Sturmian bounds for H₇⁶⁺ as a piece of the square lattice

Nuclei 1–7, each of charge 1, are fixed in the xy plane at (0,0), (0,1), (1,0), (1,1), (2,1), (3,0) and (3,1). An electron in ℝ³, at distances r₁, …, r₇ from them, has H = −½Δ − 1/r₁ − … − 1/r₇ in atomic units. We enclose its ground energy E.

Bounds are rounded outwards (lower ones down, upper ones up), and the ratios Mv/v up for E's lower bound and down for its upper one. Gaps and percentages of −E come from the printed bounds.

The point group is Cs, and no two sites are equivalent. The table gives the distances Rᵢⱼ, the potential of the other charges Zⱼ, and ⟨H⟩ (rounded up) in each nucleus's own 1s orbital. Distances, overlaps and matrices are shown rounded, but used unrounded.
site | to 1 | to 2 | to 3 | to 4 | to 5 | to 6 | to 7 | Σ Zⱼ/Rᵢⱼ | 1s energy
1 | 0 | 1 | 1 | 1.41 | 2.24 | 3 | 3.16 | 3.80 | −3.63
2 | 1 | 0 | 1.41 | 1 | 2 | 3.16 | 3 | 3.86 | −3.68
3 | 1 | 1.41 | 0 | 1 | 1.41 | 2 | 2.24 | 4.36 | −4.07
4 | 1.41 | 1 | 1 | 0 | 1 | 2.24 | 2 | 4.65 | −4.19
5 | 2.24 | 2 | 1.41 | 1 | 0 | 1.41 | 1 | 4.36 | −4.07
6 | 3 | 3.16 | 2 | 2.24 | 1.41 | 0 | 1 | 3.30 | −3.38
7 | 3.16 | 3 | 2.24 | 2 | 1 | 1 | 0 | 3.60 | −3.50
Site 4 gives E ≤ −4.19, and merging all 7 units of charge gives E ≥ −24.5.

In the inner product of −½Δ + k²/2, k/rᵢ = Σₙ Pᵢₙ/n, where Pᵢₙ projects on the n² Sturmians of shell n about site i (hydrogen orbitals, all with exponent k). So H ≥ −k²/2 exactly when K = Σ ZᵢPᵢₙ/n is at most k (Birman–Schwinger). Past shell N, replacing 1/n by 1/(N+1) raises K and gives a lower bound on E, while replacing it by 0 gives an upper bound. As Σₙ Pᵢₙ = 1, either leaves a finite matrix.

For N = 1, K ≤ 3.5 + ½Σ ZᵢPᵢ₁, and that sum's nonzero eigenvalues are those of Mᵢⱼ = S(Rᵢⱼ)Zⱼ, with the overlap S(R) = (1+kR)e^(−kR). For a positive v, the top one lies between the least and greatest (Mv)ᵢ/vᵢ (Collatz–Wielandt). At k = 4.2, S(1) = 0.078, S(1.41) = 0.018, S(2) = 0.0021, S(2.24) = 0.00087 and the rest are under 0.0005. Here are M and a v:
M | 1 | 2 | 3 | 4 | 5 | 6 | 7 | v | Mv/v
1 | 1 | 0.078 | 0.078 | 0.018 | 0.001 | <0.001 | <0.001 | 1 | 1.176
2 | 0.078 | 1 | 0.018 | 0.078 | 0.002 | <0.001 | <0.001 | 1 | 1.177
3 | 0.078 | 0.018 | 1 | 0.078 | 0.018 | 0.002 | 0.001 | 1 | 1.196
4 | 0.018 | 0.078 | 0.078 | 1 | 0.078 | 0.001 | 0.002 | 1 | 1.256
5 | 0.001 | 0.002 | 0.018 | 0.078 | 1 | 0.018 | 0.078 | 1 | 1.196
6 | <0.001 | <0.001 | 0.002 | 0.001 | 0.018 | 1 | 0.078 | 1 | 1.100
7 | <0.001 | <0.001 | 0.001 | 0.002 | 0.078 | 0.078 | 1 | 1 | 1.160
So K ≤ 3.5 + 1.256/2 ≤ 4.2, and E ≥ −8.82.
For the upper bound, K ≥ Σ ZᵢPᵢ₁. At k = 2.1, S(1) = 0.380, S(1.41) = 0.204, S(2) = 0.078, S(2.24) = 0.052, S(3) = 0.013 and S(3.16) = 0.010. Here are M and a v:
M | 1 | 2 | 3 | 4 | 5 | 6 | 7 | v | Mv/v
1 | 1 | 0.380 | 0.380 | 0.204 | 0.052 | 0.013 | 0.010 | 6 | 2.159
2 | 0.380 | 1 | 0.204 | 0.380 | 0.078 | 0.010 | 0.013 | 6 | 2.215
3 | 0.380 | 0.204 | 1 | 0.380 | 0.204 | 0.078 | 0.052 | 7 | 2.171
4 | 0.204 | 0.380 | 0.380 | 1 | 0.380 | 0.052 | 0.078 | 8 | 2.112
5 | 0.052 | 0.078 | 0.204 | 0.380 | 1 | 0.204 | 0.380 | 6 | 2.228
6 | 0.013 | 0.010 | 0.078 | 0.052 | 0.204 | 1 | 0.380 | 3 | 2.280
7 | 0.010 | 0.013 | 0.052 | 0.078 | 0.380 | 0.380 | 1 | 4 | 2.136
So K reaches 2.112 ≥ 2.1, and E ≤ −2.205.

More shells, with k tuned, give these bounds in interval arithmetic. Only functions invariant under Cs are needed, as the ground state is positive.
N | functions | tail 7/(N+1) | lower | upper | gap/(−E) | time
1 | 7 | 7/2 | −8.43 | −2.28 | 122% | 90 ms
2 | 28 | 7/3 | −5.83 | −3.50 | 46% | 30 ms
3 | 70 | 7/4 | −5.28 | −4.29 | 20% | 40 ms
4 | 140 | 7/5 | −5.13 | −4.73 | 7.9% | 60 ms
6 | 392 | 1 | −5.065 | −5.003 | 1.2% | 0.3 s
8 | 840 | 7/9 | −5.056 | −5.037 | 0.38% | 1.6 s
10 | 1540 | 7/11 | −5.0530 | −5.0442 | 0.17% | 4.7 s
From N = 6 to 10 the gap falls like N^−3.8. The upper bound passes site 4's −4.19 by N = 3. An uncertified Ritz calculation in 337 Gaussians gives −5.0497.

A cut only misprices the weight beyond it. Here, uncertified, are the N = 10 trial state's weights ⟨Pᵢₙ⟩ in percent, the Gaussians' ⟨1/rᵢ⟩ = −∂E/∂Zᵢ, and the same derivative of the N = 2 lower bound.
site | n=1 | 2 | 3 | 4 | 5 | 6 | n>6 | ⟨1/rᵢ⟩ | at N=2
1 | 11.3 | 27.9 | 32.6 | 17.6 | 6.1 | 2.2 | 2.3 | 0.848 | 1.31
2 | 13.1 | 30.8 | 32.9 | 15.4 | 4.5 | 1.5 | 1.8 | 0.895 | 1.34
3 | 29.4 | 41.1 | 22.8 | 4.3 | 1.3 | 0.4 | 0.7 | 1.18 | 1.47
4 | 40.9 | 40.4 | 15.0 | 2.1 | 0.9 | 0.2 | 0.5 | 1.34 | 1.63
5 | 20.6 | 30.8 | 29.5 | 13.8 | 3.3 | 0.9 | 1.1 | 1.00 | 1.15
6 | 1.7 | 7.2 | 18.7 | 28.3 | 24.4 | 11.5 | 8.2 | 0.526 | 0.888
7 | 3.0 | 9.8 | 20.0 | 26.3 | 22.2 | 11.0 | 7.7 | 0.566 | 0.918
So ⟨−½Δ⟩ ≈ −5.050 + 0.848 + 0.895 + 1.18 + 1.34 + 1.00 + 0.526 + 0.566 ≈ 1.3. Cutting only some sites from 8 shells to 2 drops the lower bound from −5.056 to −5.270 for {6} (4.2% of −E), −5.258 for {7} (4.0%), −5.135 for {1} (1.6%), −5.119 for {2} (1.2%), −5.105 for {5} (0.97%), −5.075 for {3} (0.38%) and −5.068 for {4} (0.24%).

Changing the charge of {5}, at N = 8:
charge | E
0.25 | [−4.414, −4.393]
0.5 | [−4.609, −4.589]
0.75 | [−4.821, −4.801]
1 | [−5.056, −5.037]
1.25 | [−5.327, −5.305]
1.5 | [−5.647, −5.618]
E is concave in it, with slope −⟨1/r₅⟩. So the chords from 1 to 0.75 and 1.25 prove 0.86 ≤ ⟨1/r₅⟩ ≤ 1.16.